Effective mass along ∇x from the ground state's density, in an orthorhombic lattice with space group Pmna

In the infinite continuum, H = −∇² + (∇²√ρ)/√ρ has ground state √ρ, where

ρ = 1 − 0.15 C₁ − 0.15 C₂ − 0.7 C₃
C₁ = cos x cos z
C₂ = sin y sin z
C₃ = cos x cos y cos z

The coordinates are the phases of the reciprocal basis vectors, in which ∇² = ∂x² + 1.5∂y² + 0.5∂z². For small k along ∇x the lowest band is φ|k|². Bound φ = m/m*, which is also a mean-field condensate's superfluid fraction at this density.

Bounds are rounded outwards (lower ones down, upper ones up). Percentages come from the printed numbers.

For periodic u, the state √ρ exp(iκ(x + u)) has energy κ²J, where J = ⟨ρ|∇(x + u)|²⟩ is a mean over the cell. The best u is exact to order κ², so φ = min J. Subdividing the cell proves 0.14 ≤ ρ ≤ 1.86, so φ ≥ 0.14. By Cauchy–Schwarz, any conserved current also gives a lower bound. A uniform one gives φ ≥ 1/⟨1/ρ⟩ ≥ 0.90, and straight streamlines (Leggett) the mean of each line's harmonic mean, φ ≥ 0.92. At fixed x, ρ averages to 1, so no u(x) improves on φ ≤ 1.

Any u has a residual r = ∇·ρ∇(x + u), and correcting it would lower J by exactly ⟨r (−∇·ρ∇)⁻¹ r⟩. Replacing ρ there by its extremes puts the minimum between J − R/0.14 and J − R/1.86, where R = ⟨r (−∇²)⁻¹ r⟩. These ten waves are needed, with −∇²f = tf:

wave | t | mean square
f₁ = sin x cos z | 1.5 | 1/4
f₂ = sin x cos y cos z | 3 | 1/8
f₃ = sin 2x | 4 | 1/2
f₄ = sin x sin y sin 2z | 4.5 | 1/8
f₅ = sin 2x cos y | 5.5 | 1/4
f₆ = sin 2x cos 2z | 6 | 1/4
f₇ = sin 2x cos y cos 2z | 7.5 | 1/8
f₈ = sin x sin 2y sin 2z | 9 | 1/8
f₉ = sin 2x cos 2y | 10 | 1/4
f₁₀ = sin 2x cos 2y cos 2z | 12 | 1/8

∇x·∇C₁ = −f₁, ∇x·∇C₂ = 0 and ∇x·∇C₃ = −f₂. So u = 0 has r = 0.15 f₁ + 0.7 f₂ and R = 0.15²×(1/4)/1.5 + 0.7²×(1/8)/3 ≈ 0.02417, giving 0.827 ≤ φ ≤ 0.988, which gains nothing from below. Next vary u in f₁ and f₂.

−∇·(C₁∇f₁) = (1/2) f₃ + (3/4) f₆
−∇·(C₂∇f₁) = f₄
−∇·(C₃∇f₁) = (1/2) f₅ + (3/4) f₇
−∇·(C₁∇f₂) = (7/8) f₅ + (9/8) f₇
−∇·(C₂∇f₂) = (5/4) f₈
−∇·(C₃∇f₂) = (1/4) f₃ + (3/8) f₆ + (5/8) f₉ + (3/4) f₁₀

With coefficients c₁ and c₂, J = 1 − 0.075 c₁ − 0.175 c₂ + 0.375 c₁² + 0.375 c₂². Near its minimum, u = 0.1 f₁ + 0.23 f₂ has J ≈ 0.97584 and
r = 0.01 f₂ + 0.04775 f₃ + 0.015 f₄ + 0.0651875 f₅ + 0.071625 f₆ + 0.0913125 f₇ + 0.043125 f₈ + 0.100625 f₉ + 0.12075 f₁₀.
Then R ≈ 0.00127 (its largest parts being 22% from f₃, 20% from f₉ and 17% from f₆), so 0.9667 ≤ φ ≤ 0.9752. The best u has the symmetry of ∇x·∇ρ, and all such waves up to a cutoff give:

symmetrized waves in u | J ≤ | φ ≥ | φ ≤ | width/(1 − φ) | time
2 with t ≤ 3 | 0.9759 | 0.9665 | 0.9752 | 34% | 1 ms
6 with t ≤ 5.5 | 0.9754 | 0.9691 | 0.9749 | 22% | 1 ms
15 with t ≤ 10 | 0.9746 | 0.9726 | 0.9745 | 7.4% | 0.8 ms
33 with t ≤ 16.5 | 0.97427 | 0.97396 | 0.97425 | 1.1% | 1 ms
75 with t ≤ 27 | 0.974211 | 0.974155 | 0.974207 | 0.20% | 1 ms
165 with t ≤ 45.5 | 0.9741990 | 0.9741916 | 0.9741985 | 0.027% | 3 ms
364 with t ≤ 75 | 0.97419724 | 0.97419659 | 0.97419719 | 0.0023% | 10 ms

So 1.02648622 ≤ m*/m ≤ 1.02648687. Second order in ρ − 1 gives 1 − 0.02417, which is provably too high, by about 6.3% of 1 − φ. Along ∇y, φ lies in [0.9628, 0.9629], so that direction is heavier. Along ∇z, φ lies in [0.9857, 0.9858], so that direction is lighter.

Changing the modulation gives:

ρ | second order | certified φ
1 − 0.075 C₁ − 0.075 C₂ − 0.35 C₃ | 0.9940 | [0.9938, 0.9939]
1 − 0.15 C₂ − 0.7 C₃ | 0.9796 | [0.9786, 0.9787]
1 − 0.15 C₁ − 0.7 C₃ | 0.9758 | [0.9742, 0.9743]
1 − 0.15 C₁ − 0.15 C₂ | 0.9963 | [0.9962, 0.9963]